Temple and Schur bounds for Cu₅ as a 5-site fragment of the honeycomb lattice

All 5 sites are Cu²⁺ (s = 1/2). H = Σ J Sᵢ·Sⱼ over 4 bonds (model values, cm⁻¹):
J = 10 on 1–3, 2–4, 3–4, 3–5
Bound E(S), the lowest energy of total spin S, and find the ground state's spin.

Bounds are rounded outwards (lower ones down, upper ones up), and the squared elements w and the terms of Schur's sum are rounded up. Errors and differences come from the printed numbers.

With S(…) summing spins, H is H₀ = 10 S(1,4,5)·S₃ plus V = 10 S₂·S₄. If S(1,5), S(1,4,5) and S(1,3,4,5) have spins a, b and c, H₀ has Kambe's levels ε = −5 b(b+1) + 5 c(c+1) − 3.75. Also 10 S₂·S₄ ≥ −10×(1/2)×(1/2 + 1) = −7.5.

By Weyl, a sector's nth level is at least its nth ε − 7.5; ρ is this bound for n = 2. Its first Kambe state has ⟨H⟩ = η ≥ E, where each bond of V adds J × projection factors × the dot product of the groups it joins. V's squared elements w to other states follow from 6j symbols, and only nonzero ones are listed. Temple gives E ≥ η − Σw/(ρ − η) if η < ρ. The Schur complement gives E ≥ L if L < ρ and Σ w/(ε − 7.5 − L) ≤ η − L.

S = 1/2, 5 multiplets: (a, b, c) = (1, 3/2, 1) at ε = −12.5, (0, 1/2, 0) at −7.5, (1, 1/2, 0) at −7.5, (0, 1/2, 1) at 2.5, …
  η = −12.5 + 10×(5/12)×(−1) = −50/3, between −16.667 and −16.666, and ρ = −15.
  To (1, 1/2, 0) at −7.5: w = 10²×1/6 < 16.67
  To (1, 1/2, 1) at 2.5: w = 10²×1/18 < 5.556
  Temple: E ≥ −16.667 − 22.226/1.666 ≥ −30.01, worse than Weyl's −20.
  Schur: L = −20.23 works, as 16.67/5.23 + 5.556/15.23 ≤ 3.188 + 0.365 = 3.553 ≤ 3.563. Weyl's −20 is better.

S = 3/2, 4 multiplets: (a, b, c) = (1, 3/2, 1) at ε = −12.5, (0, 1/2, 1) at 2.5, (1, 1/2, 1) at 2.5, (1, 3/2, 2) at 7.5.
  η = −12.5 + 10×(5/12)×(1/2) = −125/12, between −10.417 and −10.416, and ρ = −5.
  To (1, 1/2, 1) at 2.5: w = 10²×1/72 < 1.389
  To (1, 3/2, 2) at 7.5: w = 10²×5/192 < 2.605
  Temple: E ≥ −10.417 − 3.994/5.416 ≥ −11.16.
  Schur: L = −10.9 works, as 1.389/5.9 + 2.605/10.9 ≤ 0.236 + 0.239 = 0.475 ≤ 0.483.

Diagonalization certifies −18.547 ≤ E(1/2) ≤ −18.546. Errors from that upper end, relative to η − E ≈ −16.666 + 18.546 = 1.88, with Schur and Ritz keeping the lowest Kambe states exactly:
  Weyl: ≥ −20 (77%)
  Temple: ≥ −30.01 (610%)
  1 state: ≥ −20.23 (90%), ≤ −16.666 (100%)
  3 states: ≥ −18.76 (11%), ≤ −18.22 (17%)
Second-order perturbation theory, −16.666 − 16.67/5 − 5.556/15 ≈ −20.37, is too low by 97.0% of η − E.

For other spins Weyl gives E(5/2) ≥ 0 from (1, 3/2, 2). So S = 1/2 is lowest, by between −10.9 + 18.546 = 7.646 and −10.416 + 18.547 = 8.131 cm⁻¹.